Cutting a C₂₄H₁₈ hydrocarbon with four hexagons into fragments: lower bounds in the Hubbard model

The molecule is C₂₄H₁₈, with the SMILES C=Cc1cccc2cc3ccccc3c(C=Cc3ccccc3)c12. Its 24 carbons, numbered in that order, have one π orbital each, and the 27 bonds are 1–2–…–23, 3–24, 7–24, 9–14, 15–24 and 18–23. The Hamiltonian is H = −t Σ hᵢⱼ + U Σ nᵢ↑nᵢ↓, where hᵢⱼ = Σσ (c†ᵢσ cⱼσ + h.c.) hops along a bond. Here t = 1 and U = 2, so energies are in units of t.

We bound E₀, the lowest energy of this finite lattice model with 24 π electrons, using interacting pieces of at most six atoms.

Bounds are rounded outwards (lower ones down, upper ones up, after a tiny safety margin that can shift even round values), unless marked “about”. Gaps and percentages come from the printed numbers.

From above, the best determinant found, which breaks spin symmetry with |n↑ − n↓| up to 0.38, gives −20.726 and a matrix-product state of bond dimension 300 gives E₀ ≤ −22.333, with a hopping energy of −31.0. For a lower bound, put xᵢ = nᵢ − 1 and qᵢ = xᵢ²/2. Since Σxᵢ = 0, the on-site terms equal 2Σqᵢ. If H is cut into pieces, E₀ is at least the sum of their lowest eigenvalues, each taken over all electron numbers N and spins S (Anderson's bound).

Start with the bonds. Each term is shared equally among those of the 27 pieces that contain it. Like pieces share a row.

piece | how many | N, S | energy ≥
−h₁₂ + 2q₁ + q₂ | 1 | 2, 0 | −1.3861
−h₂₃ + q₂ + (2/3)q₃ | 11 | 2, 0 | −1.6263
−h₃,₂₄ + (2/3)(q₃ + q₂₄) | 5 | 2, 0 | −1.6943
−h₄₅ + q₄ + q₅ | 10 | 2, 0 | −1.5616

So E₀ ≥ −1.3861 − 11×1.6263 − 5×1.6943 − 10×1.5616 = −43.3629. The pieces' ground states disagree: ⟨q₂⟩ is 0.162 in {1, 2} but 0.199 in {2, 3} (the symmetry-averaged trial state has 0.165). Moving a little of a term to the piece where it contributes the higher energy raises the sum.

The next table tunes the shares, then adds a free-electron piece that spans the whole graph (its minimum is −Σ|one-electron levels|), and then lets overlapping pieces trade terms Sᵢ·Sⱼ, xᵢxⱼ and longer hops that cancel in the sum. A piece that lies inside a larger one is dropped. A linking piece is a bond that those rings miss, with its neighbours if that makes at most six.

pieces | how many | atoms in each | equal | tuned | free piece | trades | gap/hopping energy | seconds
bonds | 27 | 2 | −43.37 | −43.32 | −29.63 | −29.63 | 24% | 3.0
stars (an atom and its neighbours) | 23 | 3–4 | −27.33 | −25.29 | −25.16 | −25.05 | 8.8% | 5.5
connected triples | 37 | 3 | −29.78 | −28.11 | −26.08 | −26.00 | 12% | 8.6
hexagons with linking pieces | 8 | 4–6 | −26.07 | −25.08 | −24.41 | −23.98 | 5.3% | 15
connected sets of four | 59 | 4 | −30.18 | −24.94 | −24.83 | −23.93 | 5.2% | 71
bonds with all their neighbours | 26 | 4–6 | −27.57 | −24.74 | −24.63 | −23.35 | 3.3% | 71

For the bonds with all their neighbours, the three steps remove 54%, 2% and 24% of the equal shares' gap. The connected sets of four end above the hexagons with linking pieces, although the latter have up to six atoms. Without the free piece, the tuned bonds do worse than simply dropping U, which gives about −32.70.

Here is a whole certificate on the hexagons with linking pieces, with the shares from the column “free piece” rounded. A piece's slack is its mean in the trial state less its bound.

piece | copies | N, S | energy ≥ | slack
−h₁₂ − 0.9h₂₃ − 0.4h₃₄ − 0.5h₃,₂₄ + 2(q₁ + q₂) + 2.1q₃ − 0.2q₄ + q₂₄ | 1 | 5, 1/2 | −2.376 | 0.209
−0.4h₃₄ − 0.9(h₄₅ + h₅₆) − 0.5h₆₇ − 0.1h₇,₂₄ − 0.1q₃ + 2.2q₄ + 2(q₅ + q₆) + q₇ | 1 | 6, 0 | −2.288 | 0.200
−0.4(h₇₈ + h₈₉) − 0.2h₇,₂₄ − 0.1(h₉,₁₄ + h₁₅,₂₄) + q₇ + 2q₈ + 0.8q₉ + 0.1q₁₄ + 0.6q₂₄ | 1 | 6, 0 | −0.783 | 0.320
−0.5h₉,₁₀ − 0.2h₉,₁₄ − (h₁₀,₁₁ + h₁₁,₁₂) − 0.9h₁₂,₁₃ − 0.6h₁₃,₁₄ + 1.2q₉ + 2(q₁₀ + q₁₁ + q₁₂ + q₁₃) + 1.5q₁₄ | 1 | 6, 0 | −3.444 | 0.326
−0.4(h₁₄,₁₅ + h₁₅,₂₄) − 0.6h₁₅,₁₆ − 0.3h₁₆,₁₇ + 0.4(q₁₄ + q₂₄) + 2q₁₅ + 1.6q₁₆ + 0.1q₁₇ | 1 | 5, 1/2 | −1.238 | 0.264
0.1(q₁₆ + q₁₇) | 1 | 2, 0 or 2, 1 | −0.001 | 0.035
−0.4h₁₆,₁₇ − 0.8h₁₇,₁₈ − 0.6(h₁₈,₁₉ + h₁₈,₂₃) + 0.3q₁₆ + 1.8q₁₇ + 2.1q₁₈ + 0.1(q₁₉ + q₂₃) | 1 | 5, 1/2 | −2.046 | 0.215
−0.3(h₁₈,₁₉ + h₁₈,₂₃) − (h₁₉,₂₀ + h₂₀,₂₁ + h₂₁,₂₂ + h₂₂,₂₃) − 0.1q₁₈ + 1.9(q₁₉ + q₂₃) + 2(q₂₀ + q₂₁ + q₂₂) | 1 | 6, 0 | −4.120 | 0.115
−0.1(h₂₃ + h₄₅ + h₅₆ + h₁₂,₁₃ + h₁₈,₁₉ + h₁₈,₂₃) − 0.2(h₃₄ + h₁₇,₁₈) − 0.5(h₃,₂₄ + h₆₇ + h₉,₁₀ + h₁₅,₂₄) − 0.6(h₇₈ + h₈₉ + h₁₄,₁₅) − 0.7(h₇,₂₄ + h₉,₁₄) − 0.4(h₁₃,₁₄ + h₁₅,₁₆) − 0.3h₁₆,₁₇ | 1 | free | −8.189 | 0.467

So E₀ ≥ −2.376 − 2.288 − 0.783 − 3.444 − 1.238 − 0.001 − 2.046 − 4.120 − 8.189 = −24.485. The slacks add up to 2.151, which is this certificate's gap up to rounding, and 22% of that lies in the free piece. The best entry in the table of all the cuts gives −23.35 ≤ E₀ ≤ −22.333.